Choosing moments to bound the energy of a seven-site cluster with nine bonds in the Hubbard model

The seven sites have one orbital each, and the nine bonds are 1–2–3–4–5, 1–3, 1–4, 1–7, 2–4 and 2–6. The Hamiltonian is H = −Σ tᵢⱼhᵢⱼ + U Σ nᵢ↑nᵢ↓, where hᵢⱼ = Σσ (c†ᵢσ cⱼσ + h.c.) hops along a bond. The hopping tᵢⱼ is 0.3 on 1–7, 2–6 and 4–5, and 1 on the other bonds, with U = 8.

E₀ is the lowest energy of this finite lattice model with four electrons. Which of 10 families of constraints raise a lower bound on it most?

Bounds are rounded outwards (lower ones down, upper ones up), and in the table of candidates, shares between 1.5% and 2% are rounded down. Unless stated otherwise, gaps and percentages come from the printed numbers.

The one-electron levels are −3.022, −0.083 (twice), 0, 1.022 and 1.083 (twice), so four free electrons leave an open shell, with two in the two orbitals at −0.083, at a total of −6.21. With the interaction, the best determinant found, with Sᶻ = 1, gives E₀ ≤ −4.140245, and a Lanczos vector of spin 1 over 441 determinants gives E₀ ≤ −5.057150. Their difference, 0.916905, serves as the correlation energy.

A ground state makes the matrix ⟨A†B⟩ positive semidefinite for A, B in any list of operators, and has ⟨A†(Σnᵢ − 4)⟩ = 0, so the least ⟨H⟩ under these conditions is a lower bound. The first list has 1, cᵢσ, nᵢ, nᵢ↑nᵢ↓, cᵢ↑cᵢ↓, the spins Sᵢ and their adjoints. Averaging over spin rotations and the six permutations of the sites that preserve H leaves 46 unknown moments, and the bound is −6.210942, which up to rounding is no better than dropping the interaction. No state has the optimal moments found. They make site 1 empty, single and double with probabilities p₀ = 0.454, p₁ = 0.546 and p₂ = 0.000, for which Cauchy–Schwarz limits √(⟨h₁₂⟩² + ⟨h₁₃⟩² + ⟨h₁₄⟩² + ⟨h₁₇⟩²) to √(8p₁)(√p₀ + √p₂) = 1.41, yet they have √(0.949² + 0.989² + 0.949² + 0.442²) = 1.72.

At site 3 the equations of motion are
  [c₃↑, H] = −c₁↑ − c₂↑ − c₄↑ + 8n₃↓c₃↑,
  [n₃↓c₃↑, H] = 8n₃↓c₃↑ − (n₃↓c₁↑ − S⁻₃c₁↓ + c†₁↓c₃↑c₃↓) − (n₃↓c₂↑ − S⁻₃c₂↓ + c†₂↓c₃↑c₃↓) − (n₃↓c₄↑ − S⁻₃c₄↓ + c†₄↓c₃↑c₃↓).
They suggest some of these 10 candidates, each taken together with adjoints, spin-rotated images and i ↔ j:
- Hubbard operators: nᵢ↓cᵢ↑ on the 7 sites
- bond hops: c†ᵢσ cⱼσ′ on the 9 bonds
- spin-dressed electrons: Sᶻᵢcⱼ↑ + S⁻ᵢcⱼ↓ on the 9 bonds
- pair-dressed holes: c†ⱼ↓cᵢ↑cᵢ↓ on the 9 bonds
- spin-3/2 operators: S⁺ᵢcⱼ↓ on the 9 bonds
- assisted hops: Σσ (nᵢ,−σ − ½)c†ᵢσ cⱼσ on the 9 bonds
- distant spin dressings: Sᶻᵢcₖ↑ + S⁻ᵢcₖ↓ on the 9 pairs i, k two bonds apart
- distant charge dressings: nᵢcₖ↑ on the 9 pairs i, k two bonds apart
- three-site operators: the spin-½ parts of c†cc, one factor per site, on the 13 connected triples
- two-site density matrices: ρ ⪰ 0 on the 9 bonds

Each round tries every candidate left. The table gives the share of the remaining gap that it closes, and the best is kept. A row ends when its family is kept. We stop after six rounds. Figures for sets whose bounds aren't printed use unrounded values.

candidate | round 1 | round 2 | round 3 | round 4 | round 5 | round 6
Hubbard operators | 80%
bond hops | 64% | 58% | 8% | 8% | 13% | 1%
spin-dressed electrons | 0% | 91%
pair-dressed holes | 68% | 68% | 30% | 26% | 24% | 40%
spin-3/2 operators | 0% | 0% | 3% | 0% | 0% | 0%
assisted hops | 61% | 45% | 13% | 9% | 13% | 1.9%
distant spin dressings | 0% | 54% | 17% | 37%
distant charge dressings | 0% | 24% | 17% | 25% | 38%
three-site operators | 2% | 76% | 52%
two-site density matrices | 51% | 16% | 12% | 12% | 16% | 3%

round | added | moments | largest block | seconds for the kept set | E₀ ≥ | gap/correlation energy
1 | Hubbard operators | 62 | 10 | 0.04 | −5.291083 | 26%
2 | spin-dressed electrons | 118 | 21 | 0.07 | −5.077241 | 2.2%
3 | three-site operators | 532 | 63 | 1.5 | −5.066746 | 1.0%
4 | distant spin dressings | 699 | 73 | 2.4 | −5.063149 | 0.65%
5 | distant charge dressings | 831 | 83 | 4.0 | −5.060882 | 0.41%
6 | pair-dressed holes | 895 | 94 | 4.7 | −5.059399 | 0.25%

The spin-dressed electrons work together with the Hubbard operators: they raise the bound by under 0.001 in round 1, but by 0.213842 in round 2. Once the spin-dressed electrons are in, the gain from three-site operators falls from 0.178 to 0.010495. Leaving one family out of the final set multiplies its gap by 43 (Hubbard operators), 3.0 (spin-dressed electrons), 4.6 (three-site operators), 2.1 (distant spin dressings), 2.0 (distant charge dressings) and 1.66 (pair-dressed holes).

Here are some uncertified moments of the optima found, beside the symmetry-averaged trial state's. Spin correlations are left out where the energy needn't fix them yet.

moment | round 1 | round 2 | round 6 | trial state
⟨n₁⟩ | 0.517 | 0.509 | 0.508 | 0.507
⟨n₃⟩ | 0.458 | 0.493 | 0.497 | 0.498
⟨n₅⟩ | 0.664 | 0.660 | 0.660 | 0.660
⟨n₁↑n₁↓⟩ | 0.013 | 0.017 | 0.017 | 0.017
⟨n₃↑n₃↓⟩ | 0.012 | 0.016 | 0.016 | 0.016
⟨n₅↑n₅↓⟩ | 0.0002 | 0.0002 | 0.0001 | 0.0002
⟨h₁₂⟩ | 0.860 | 0.877 | 0.883 | 0.885
⟨h₁₃⟩ | 0.890 | 0.898 | 0.900 | 0.901
⟨h₁₇⟩ | 0.512 | 0.322 | 0.288 | 0.281
⟨S₁·S₂⟩ | – | −0.107 | −0.112 | −0.112
⟨S₁·S₃⟩ | – | −0.113 | −0.115 | −0.116
⟨S₁·S₇⟩ | – | −0.001 | −0.003 | −0.006

With the multipliers checked in interval arithmetic, the families kept give −5.059399 ≤ E₀ ≤ −5.057150. For other values of U, here is the bracket with the first list and Hubbard operators, and the share of it that one more family closes.

U | −8 | −2 | 1 | 2 | 4 | 16
E₀ ≤ | −18.031 | −8.687 | −5.954 | −5.746 | −5.435 | −4.704
E₀ ≥ | −18.347 | −8.759 | −6.031 | −5.871 | −5.609 | −5.084
bond hops | 25% | 38% | 80% | 77% | 71% | 51%
spin-dressed electrons | 27% | 44% | 95% | 94% | 93% | 90%
pair-dressed holes | 19% | 37% | 90% | 89% | 88% | 33%
spin-3/2 operators | 0% | 0% | 0% | 0% | 0% | 0%
assisted hops | 74% | 11% | 44% | 44% | 43% | 63%
distant spin dressings | 0.2% | 9% | 60% | 60% | 64% | 22%
distant charge dressings | 1% | 15% | 39% | 36% | 34% | 9%
three-site operators | 8% | 43% | 79% | 78% | 78% | 75%
two-site density matrices | 74% | 20% | 61% | 54% | 34% | 23%